Four strictly correlated electrons in a dome-shaped cloud

In continuous three-dimensional space, four electrons have a density ρ ∝ (1 − r²/4)^(3/2) for r < 2. Pairs at distance d repel with w = 1/d. V is the least mean repulsion of any plan, a joint distribution of the 4 positions with density ρ.

Bounds on V are rounded outwards (lower ones down, upper ones up), and percentages come from the printed numbers. Each ⟨1/r⟩_k is rounded up.

A simple plan puts electron k in the k-th concentric shell of unit charge, in a random direction. By Newton's theorem it sees the inner ones as central charges, so V ≤ Σ(k − 1)⟨1/r⟩_k ≤ 1·0.963 + 2·0.760 + 3·0.615 ≤ 4.33.

Upper bounds. The mean number N(r) within r is 1, 2, … at r = 0.893, 1.19, 1.46. Cut ρ into 1600 thin shells of equal weight, deal them into 400 equally likely configurations, optimize each one's angles and rotate it at random. Placing electrons at N(r) = t, 1 + t, 2 + t, … for 0 < t < 1 gives V ≤ 3.228701, the zigzag t, 2 − t, 2 + t, 4 − t gives 3.198356, and annealing the deal gives 3.193976 (3 s).

Lower bounds. Suppose w ≥ g = u(r) + u(r′) + Σ_{l≤L} K_l(r, r′) P_l(cos θ) at all radii and mutual angles θ, where each kernel K_l is positive semidefinite. Summed over all pairs and self-pairs, its term is a sum of squared multipole moments, which average at least those of ρ (zero for l > 0). So V ≥ 3∫ρu + ½∬ρρK₀ − ½Σ∫ρK_l(r, r). A semidefinite program finds g in 16 radial splines, and interval arithmetic checks it everywhere, lowering it slightly where needed. Gaps to the best plan are relative to its repulsion:
L | unknowns | V ≥ | gap | time | g at r = r′ = 1.2
0 | 136 | 2.670728 | 16% | 3 s | 0.417
1 | 272 | 3.193745 | 0.0072% | 5 s | 0.575 + 0.194 cos θ
2 | 408 | 3.193749 | 0.0071% | 5 s | 0.575 + 0.194 cos θ
3 | 544 | no gain | 0.0071% | 6 s | 0.576 + 0.196 cos θ
Terms of g under 0.0005 in size are left out.

So 3.193749 ≤ V ≤ 3.193976. What follows is uncertified.

The bound's derivative approximates the Kantorovich potential v = δV/δρ; a trap −v would balance the repulsion. The last three columns are averages over the best plan, for an electron at r and for the count within r:
r | N(r) | ρ | v − v(1.7) | r² × outward force | distance to nearest neighbour | count's variance
0.5 | 0.20 | 0.37 | 0.861 | 0.17 | 1.6 | 0.16
0.74 | 0.61 | 0.32 | 0.686 | 0.42 | 1.5 | 0.24
0.89 | 0.99 | 0.29 | 0.568 | 0.62 | 1.5 | 0.09
1 | 1.33 | 0.26 | 0.482 | 0.78 | 1.6 | 0.31
1.1 | 1.68 | 0.24 | 0.405 | 0.92 | 1.6 | 0.62
1.2 | 2.05 | 0.21 | 0.330 | 1.06 | 1.6 | 0.87
1.3 | 2.43 | 0.18 | 0.258 | 1.20 | 1.6 | 0.78
1.5 | 3.15 | 0.12 | 0.123 | 1.45 | 1.6 | 0.40
1.6 | 3.45 | 0.088 | 0.0597 | 1.57 | 1.8 | 0.25
1.7 | 3.70 | 0.059 | 0 | 1.68 | 2.0 | 0.21

How closely the rounded series for g follow w at r = r′ = 1.2:
θ | w | L = 1 | L = 2
15° | 3.192 | 0.762 | 0.762
30° | 1.610 | 0.743 | 0.743
45° | 1.089 | 0.712 | 0.712
60° | 0.833 | 0.672 | 0.672
75° | 0.684 | 0.625 | 0.625
90° | 0.589 | 0.575 | 0.575
105° | 0.525 | 0.525 | 0.525
120° | 0.481 | 0.478 | 0.478
150° | 0.431 | 0.407 | 0.407
180° | 0.417 | 0.381 | 0.381

Each program's dual is a relaxed pair distribution. In any plan 4 + 2⟨Σ_{i<j} P_l(cos θ)⟩ is a mean square, but these distributions need to keep it nonnegative only for l ≤ L:
l | L = 1 | L = 2 | plan
1 | 0.1 | 0.1 | 0.05
2 | 0.1 | 0.1 | 0.1
3 | 9 | 9 | 9
4 | 4 | 4 | 4
5 | 0.4 | 0.4 | 0.4
6 | 6 | 6 | 6

Some of the plan's configurations, as radii and angles from the outermost, with their repulsion before rounding:
1.5 at 0°, 1.4 at 112°, 1.4 at 112°, 0.40 at 105°: repulsion 3.11
1.6 at 0°, 1.3 at 109°, 1.2 at 109°, 0.58 at 102°: repulsion 3.19
1.6 at 0°, 1.2 at 108°, 1.1 at 107°, 0.69 at 102°: repulsion 3.23
1.7 at 0°, 1.1 at 107°, 1.0 at 105°, 0.78 at 102°: repulsion 3.23
1.7 at 0°, 1.2 at 109°, 0.86 at 103°, 0.85 at 103°: repulsion 3.23